Ising model on the hcp lattice, with J₁, J₁′, J₄ and h

The infinite hcp lattice consists of the integer points (x, y, z) with x − y ≡ 0 mod 3 for even z and x − y ≡ 1 mod 3 for odd z, with metric R² = x² + xy + y² + 2z². Each site has a spin σ = ±1, and H = Σ J σᵢσⱼ − Σ h σᵢ, counting each pair once, with couplings labelled by symmetry class.

class | R² | example | pairs per site
1 | 3 | (0,0,0) to (1,1,0), Δz = 0 | 3
1′ | 3 | (0,0,0) to (1,0,1), Δz = ±1 | 3
4 | 9 | (0,0,0) to (2,1,1), Δz = ±1 | 6

Bound the ground-state energy per site, E₀, for (J₁, J₁′, J₄, h) = (3, 2, −3, 6), (5, −5, 2, 27), (3, 3, −2, 2) and (3, −1, 1, 4).

With spatial averages M = ⟨σ⟩ and C = ⟨σᵢσⱼ⟩, the energy per site is E = 3J₁C₁ + 3J₁′C₁′ + 6J₄C₄ − hM. An inequality that holds in every state of a small cluster can be averaged over all the cluster's symmetry images. That makes it a linear constraint on these moments in any configuration, periodic or not. Below, a, b, c, … are the values on a cluster's sites, in order, and brackets give the classes of their pairs. Each step adds a constraint that the last optimum violates, and minimizes E again. The steps were picked from a wider search, with the final certificate known.

For (3, 2, −3, 6), E = −6M + 9C₁ + 6C₁′ − 18C₄. Term by term, E ≥ −39 at the moments (M, C₁, C₁′, C₄) = (1, −1, −1, 1).
On the pair a (0,0,0), b (1,0,1) [in class 1′], L₁ = ⟨(1−a)(1−b)⟩ = 1 − 2M + C₁′ ≥ 0. It was −2 at the last optimum; now linear programming gives E ≥ −33 at (0, −1, −1, 1).
On the triangle a (0,0,0), b (−1,2,0), c (2,1,1) [ab in class 1; ac, bc in 4], ⟨(a+b−c)²⟩ = 3 + 2C₁ − 4C₄ ≥ 1, as the sum is odd, so L₂ = 1 + C₁ − 2C₄ ≥ 0. It was −2; now E ≥ −15 at (0, −1, −1, 0).
On (0,0,0), (1,1,0), (1,0,1) [ab in 1; ac, bc in 1′], (a+b+c)² ≥ 1 gives L₃ = 1 + C₁ + 2C₁′ ≥ 0. It was −2, but (0, 1, −1, 1) still reaches −15.
On (0,0,0), (1,1,0), (0,−1,1) [ab in 1; ac in 1′; bc in 4], (a−b+c)² ≥ 1 gives L₄ = 1 − C₁ + C₁′ − C₄ ≥ 0. It was −2; now E ≥ −27/2 at (1/4, 0, −1/2, 1/2).
On the regular tetrahedron a (2,−1,0), b (0,0,0), c (1,1,0), d (1,0,1) [ab, ac, bc in 1; ad, bd, cd in 1′], ⟨(a+b+c+d−1)²⟩ = 5 − 8M + 6C₁ + 6C₁′ ≥ 1, so L₅ = 2 − 4M + 3C₁ + 3C₁′ ≥ 0. It was −1/2; now E ≥ −13 at (1/3, 1/9, −1/3, 5/9).
The certificate is E + 13 = L₁ + 8L₂ + 2L₄ + L₅, in which no term is negative. From above, a search of periodic cells suggests σ = −1 only where x − y ≡ 0, 4 mod 9 (6-site cell). Per cell 8 of 18, 12 of 18 and 8 of 36 pairs are antiparallel, which matches the optimum, so E₀ = −13.
Relative to the ordering energy (a uniformly random configuration’s energy minus this one’s), 13, the gap went 200%, 154%, 15%, 15%, 3.8%, 0, and dropping one constraint reopens it to 6.2% (L₁), 96% (L₂), 15% (L₄) or 3.8% (L₅). For general couplings the multipliers are (5h − 8J₁ − 12J₁′ − 8J₄)/6 on L₁, (2J₁ − 6J₁′ − 16J₄ + h)/6 on L₂, (6J₁′ − 2J₁ − 2J₄ − h)/3 on L₄ and (4J₁ + 6J₁′ + 4J₄ − h)/6 on L₅. Varying h alone, the proof holds for 24/5 ≤ h ≤ 12. Above 12 the structure is beaten by σ = +1 everywhere, with moments (1, 1, 1, 1).

For (5, −5, 2, 27), E = −27M + 15C₁ − 15C₁′ + 12C₄. With L₁ to L₅, E ≥ −59 at (1, −1/3, 1, −1).
On (0,0,0), (1,1,0) [in class 1], L₆ = ⟨(1−a)(1−b)⟩ = 1 − 2M + C₁ ≥ 0. It was −4/3; now E ≥ −42 at (0, −1, 1, −1).
On the sites of L₃, (a+b−c)² ≥ 1 gives L₇ = 1 + C₁ − 2C₁′ ≥ 0. It was −2; now E ≥ −39 at (1, 1, 1, −1).
On (0,0,0), (2,1,1) [in class 4], L₈ = ⟨(1−a)(1−b)⟩ = 1 − 2M + C₄ ≥ 0. It was −2; now E ≥ −76/3 at (0, −7/9, 1/9, −1).
On the sites of L₂, (a+b+c)² ≥ 1 gives L₉ = 1 + C₁ + 2C₄ ≥ 0. It was −16/9; now E ≥ −23 at (1/3, −1/3, 1/3, −1/3).
On the sites of L₅, ⟨(a+b+c−d−1)²⟩ = 5 − 4M + 6C₁ − 6C₁′ ≥ 1, so L₁₀ = 2 − 2M + 3C₁ − 3C₁′ ≥ 0. It was −2/3; now E ≥ −81/4 at (1/4, 0, 1/2, −1/2).
On the parallelogram a (2,2,0), b (0,3,0), c (1,0,1), d (−1,1,1) [ab, cd in 1; ac, bc, bd in 4; ad in a further class 7, with R² = 15], ⟨(a+b+c+d−1)²⟩ = 5 − 8M + 4C₁ + 6C₄ + 2C₇ ≥ 1, so 2 − 4M + 2C₁ + 3C₄ + C₇ ≥ 0. On a (1,−2,0), b (3,0,0), c (−1,2,0), d (0,−1,1), e (2,1,1) [ad, be in 1′; cd, ce in 4; ab, ac, bc, de in a further class 6, with R² = 12; ae, bd in 7], ⟨(c+d+e−a−b)²⟩ = 5 − 4C₁′ + 4C₄ − 4C₇ ≥ 1, so 1 − C₁′ + C₄ − C₇ ≥ 0. Adding these two cancels C₇ and leaves L₁₁ = 3 − 4M + 2C₁ − C₁′ + 4C₄ ≥ 0. It was −1/2; now E ≥ −59/3 at (1/3, 1/9, 5/9, −1/3).
The certificate is E + 59/3 = (7/6)L₇ + (22/3)L₈ + (23/6)L₁₀ + (7/6)L₁₁. Take σ = −1 only at (2,−1,0), (0,0,0), (4,1,0), (0,−1,1), (1,0,1), (5,1,1), with periods (0,0,2), (3,3,0), (−3,6,0) (18-site cell). Per cell 24 of 54, 12 of 54 and 72 of 108 pairs are antiparallel, which matches the optimum, so E₀ = −59/3.
Relative to the ordering energy, 59/3, the gap went 200%, 114%, 98%, 29%, 17%, 3.0%, 0, and dropping one constraint reopens it to 3.0% (L₇), 37% (L₈), 11% (L₁₀) or 3.0% (L₁₁). As C₁′ = 5/9 − (8/9)L₇ − (4/9)L₈ + (2/9)L₁₀ + (1/9)L₁₁, any configuration within ε of E₀ has 5/9 − (16/21)ε ≤ C₁′ ≤ 5/9 + (2/21)ε.

For (3, 3, −2, 2), E = −2M + 9C₁ + 9C₁′ − 12C₄. With L₁ to L₁₁, E ≥ −43/4 at (1/8, 0, −1/2, 1/2).
On a (0,0,0), b (1,1,0), c (−1,2,0), d (0,3,0), e (1,0,1), f (−1,1,1), g (2,1,1), k (0,2,1), add these lines, whose means follow the arrows:
  5(ac + ef) − (bc + ek) − 2(bd + gk) → 4C₁
  4(ae + af + cf) + 2(be + bg + ck + dk) → 20C₁′
  −4(ag + cg + de + df) → −16C₄
  2ce + ak + bf − 4dg → 0, in a further class 2, with R² = 6
Over 2⁸ states the least sum is −16, so L₁₂ = 4 + C₁ + 5C₁′ − 4C₄ ≥ 0. It was −1/2; now E ≥ −73/7 at (1/14, −1/7, −3/7, 3/7).
On the sites of L₁₂, add:
  −4(a + b + c + e + f + k) → −24M
  6(cd + eg) + 4(ab + ac + ef + fk) + bc + ek − 3(bd + gk) → 24C₁
  7(be + ck) + 4(ae + af + bk + cf) + 3(bg + dk) → 36C₁′
  −6(cg + de) → −12C₄
  4(ak + bf) − 2ce − 6dg → 0, in class 2
Over 2⁸ states the least sum is −24, so L₁₃ = 2 − 2M + 2C₁ + 3C₁′ − C₄ ≥ 0. It was −1/7; now E ≥ −72/7 at (0, −1/7, −3/7, 3/7).
The certificate is E + 72/7 = (65/14)L₂ + (27/14)L₃ + (3/7)L₁₂ + L₁₃. Take σ = −1 only where 2x − 4y + 7z ≡ 0, 1, 2, 5, 7, 8, 12 mod 14 (14-site cell). Per cell 24 of 42, 30 of 42 and 24 of 84 pairs are antiparallel, which matches the optimum, so E₀ = −72/7.
Relative to the ordering energy, 72/7, the gap went 4.5%, 1.4%, 0, and dropping one constraint reopens it to 65% (L₂), 23% (L₃), 2.1% (L₁₂) or 1.4% (L₁₃). The simpler choice of σ = −1 only where y + 2z ≡ 0, 1 mod 4 (8-site cell) has moments (0, −1/3, −1/3, 1/3), so the certificate's nonzero term is L₁₂ = 2/3, and it lies (3/7)·(2/3) = 2/7 above the lower bound.

For (3, −1, 1, 4), E = −4M + 9C₁ − 3C₁′ + 6C₄. With L₁ to L₁₃, E ≥ −36/5 at (−1/5, −13/15, −1/15, −1/15).
On (0,0,0), (1,1,0), (−1,2,0) [all pairs in class 1], (a+b+c)² ≥ 1 gives L₁₄ = 1 + 3C₁ ≥ 0. It was −8/5; now E ≥ −32/5 at (1/5, −1/3, 1/5, −1/3).
On the tetrahedron a (0,0,0), b (1,1,0), c (−1,2,0), d (0,−1,1) [ab, ac, bc in 1; ad in 1′; bd, cd in 4], ⟨(a+b+c+d−1)²⟩ = 5 − 8M + 6C₁ + 2C₁′ + 4C₄ ≥ 1, so L₁₅ = 2 − 4M + 3C₁ + C₁′ + 2C₄ ≥ 0. It was −4/15; now E ≥ −44/7 at (1/7, −1/3, 5/21, −1/3).
On a (2,−1,0), b (0,0,0), c (3,0,0), d (1,1,0), e (−1,2,0), f (2,2,0), g (0,3,0), k (1,0,1), l (2,1,1), m (0,2,1), add:
  −(a + b + c + e + f + g) − 2d → −8M
  ab + ac + ad + bd + be + cd + cf + de + df + dg + eg + fg → 12C₁
  −(ak + bk + cl + em + fl + gm) → −6C₁′
  am + bl + cm + el + fk + gk → 6C₄
Over 2¹⁰ states the least sum is −8, so L₁₆ = 4 − 4M + 6C₁ − 3C₁′ + 3C₄ ≥ 0. It was −2/7; now E ≥ −6 at (1/8, −1/3, 1/6, −1/3).
The certificate is E + 6 = (3/2)L₉ + (1/2)L₁₄ + L₁₆. Take σ = −1 only where y ≡ 0, 1 mod 4 (8-site cell). Per cell 16 of 24, 8 of 24 and 32 of 48 pairs are antiparallel, and the moments are (0, −1/3, 1/3, −1/3), so E₀ = −6.
Relative to the ordering energy, 6, the gap went 20%, 6.7%, 4.8%, 0, and dropping one constraint reopens it to 33% (L₉), 17% (L₁₄) or 4.8% (L₁₆). The simpler choice of σ = −1 only where x + y ≡ 0 mod 2 (4-site cell, B19 order) has moments (0, −1/3, −1/3, −1/3), so the certificate's nonzero term is L₁₆ = 2, and it lies 2 above the lower bound.

The searches whose results were kept took 2 s.